TM gap above band 1 of a hexagonal photonic crystal of round rods, with plane group p6mm

Light in the plane of an infinite crystal obeys −∇²E = (2πν)² εE, for the field perpendicular to the plane, where ν is 1 over the vacuum wavelength. The cell is spanned by two unit vectors 120° apart. With centres in fractional coordinates, ε = 12 in a disc of radius 0.33 centred at (0, 0); and ε = 1 elsewhere. Bound max ν₁(k) and min ν₂(k) over the Brillouin zone.

Bounds, including that on |k|, are rounded outwards (lower ones down, upper ones up). So are the percentages that bound gap/midgap, which come from the printed bounds on ν.

Wave vectors are listed in the reciprocal basis, so exp(2πi G·r) is periodic for integers G = (h, j), and |G|² = (4/3)[h² + hj + j²]. The discs fill f = π×0.33²/(√3/2) ≈ 0.395046 of the cell. So ε has mean 5.346 and Fourier coefficients 11 × f F S, where F = 2J₁(x)/x at x = 2π|G| × radius, and S is the mean of exp(−2πi G·r) over the centres. These are the first few, with each entry calculated from unrounded values:

G | G² | x | F | S | coefficient
(1, 0) | 4/3 | 2.39 | 0.436 | 1 | 1.893
(1, 1) | 4 | 4.15 | −0.058 | 1 | −0.252
(2, 0) | 16/3 | 4.79 | −0.124 | 1 | −0.538
(2, 1) | 28/3 | 6.33 | −0.063 | 1 | −0.273
(3, 0) | 12 | 7.18 | 0.014 | 1 | 0.060
(2, 2) | 16 | 8.29 | 0.064 | 1 | 0.278
(3, 1) | 52/3 | 8.63 | 0.063 | 1 | 0.274

Write [g] for a function's matrix in the kept plane waves. Ritz's method, with [ε], gives upper bounds. By Cauchy–Schwarz, multiplication by a positive g is at least the operator that is [1/g]⁻¹ on those waves and 0 on the rest. Apply that to g = c − ε, with a constant c > 12. The omitted waves then decouple and see ε = c. So replacing [ε] by c − [1/g]⁻¹ gives lower bounds, so long as each omitted wave has |k + G|² ≥ cν².

For example, at k = (1/2, 0) keep the two waves with |k + G|² = 1/3, the next having 1. The better standing wave puts 0.3950 + 0.1721 of its square in the discs, so ν₁² ≤ (1/3)/(0.5671×12 + 0.4329×1), or ν₁ ≤ 0.215. For ν = 0.195, c ≈ 26.30, and the replacement's larger eigenvalue is c − 1/(0.5671×0.069930 + 0.4329×0.039526) ≈ 8.684, at most |k|²/ν² ≈ 8.766. So ν₁ ≥ 0.195 there.

Symmetry and time reversal leave 1/12 of the zone, a triangle with corners Γ = (0, 0), M = (1/2, 0) and K = (1/3, 1/3). There |k| ≤ 0.6667, so c = (least omitted |G| − 0.6667)²/0.42², rounded down, serves up to ν = 0.42. Where a coarse search puts the edges:

waves | next G² | c | ν₁ at K | ν₂ at M | time
13 | 16/3 | 15.2 | [0.2069, 0.2159] | [0.251, 0.289] | 6 ms
43 | 52/3 | 69.3 | [0.21488, 0.21547] | [0.2819, 0.2841] | 9 ms
121 | 48 | 222 | [0.215332, 0.215431] | [0.28344, 0.28381] | 34 ms
349 | 388/3 | 649 | [0.215405, 0.215425] | [0.283691, 0.283760] | 0.4 s

With 349 waves, the symmetry points and corners have:

k | vacuum ν² | ν₁ | ν₂
Γ | 0, 4/3 (×6) | [0.000, 0.001] | [0.386, 0.387]
M | 1/3 (×2) | [0.202, 0.203] | [0.283, 0.284]
K | 4/9 (×3) | [0.215, 0.216] | [0.316, 0.317]

The quadratic form is convex in k. So on a triangle, the top Ritz value in the centre's lowest state is greatest at a corner, and bounds ν₁ from above. Five triangles give ν₁ ≤ 0.2337:

corners | its ν there
Γ, (1/4, 0), (1/6, 1/6) | 0.0142, 0.1226, 0.1413
(1/6, 1/6), (1/3, 1/12), (1/4, 1/4) | 0.1421, 0.1774, 0.1976
(1/4, 0), M, (1/6, 1/6) | 0.1252, 0.2281, 0.1406
(1/4, 1/4), (1/3, 1/12), K | 0.1956, 0.1844, 0.2337
(1/3, 1/12), M, K | 0.1895, 0.2069, 0.2301

For ν₂, take the lower-bound form, replace it by its tangent in k at the centre, and add a large penalty, of rank one, on its own lowest state there. The least eigenvalue is then at most ν₂², and concave in k, so it's least at a corner. Five triangles give ν₂ ≥ 0.2633:

corners | its ν there
Γ, (1/4, 0), (1/6, 1/6) | 0.3814, 0.3394, 0.3314
(1/6, 1/6), M, K | 0.3191, 0.2633, 0.2918
(1/4, 0), (1/3, 1/12), (1/6, 1/6) | 0.3400, 0.3036, 0.3343
(1/4, 0), (3/8, 0), (1/3, 1/12) | 0.3392, 0.3047, 0.3052
(3/8, 0), M, (1/3, 1/12) | 0.3041, 0.2722, 0.3047

Now bisect the worst cell repeatedly, each half keeping its parent's bound if that is better.

triangles | max ν₁ ≤ | min ν₂ ≥ | gap/midgap ≥ | time
1 + 1 | 0.2601 | 0.2501 | not proved | 78 ms
5 + 5 | 0.2337 | 0.2633 | 11.9% | 0.5 s
20 + 20 | 0.2158 | 0.2835 | 27.1% | 2.0 s
80 + 80 | 0.2155 | 0.2836 | 27.2% | 7.3 s

So 0.2155 < ν < 0.2836 has no TM mode. Conversely ν₁ ≥ 0.215405 at K and ν₂ ≤ 0.283760 at M, which encloses both edges and limits the ratio to 27.4%. Before rounding, the cutoff's uncertainty in those two levels makes up nearly all of the enclosures' combined width. Those two Ritz states hold 98% and 87% of their electric energy where ε = 12.

TE modes fill this gap: band 1 runs from 0 at Γ to above 0.318 at K.

With 151 waves and other sizes:

radius | max ν₁ | min ν₂
0.285 | [0.228, 0.230] | [0.327, 0.329]
0.315 | [0.219, 0.220] | [0.297, 0.298]
0.345 | [0.211, 0.212] | [0.270, 0.272]
0.375 | [0.205, 0.207] | [0.247, 0.248]

Raising ε anywhere lowers every frequency, so 0.23 < ν < 0.247 stays free of TM modes even if each radius errs independently by up to 0.045.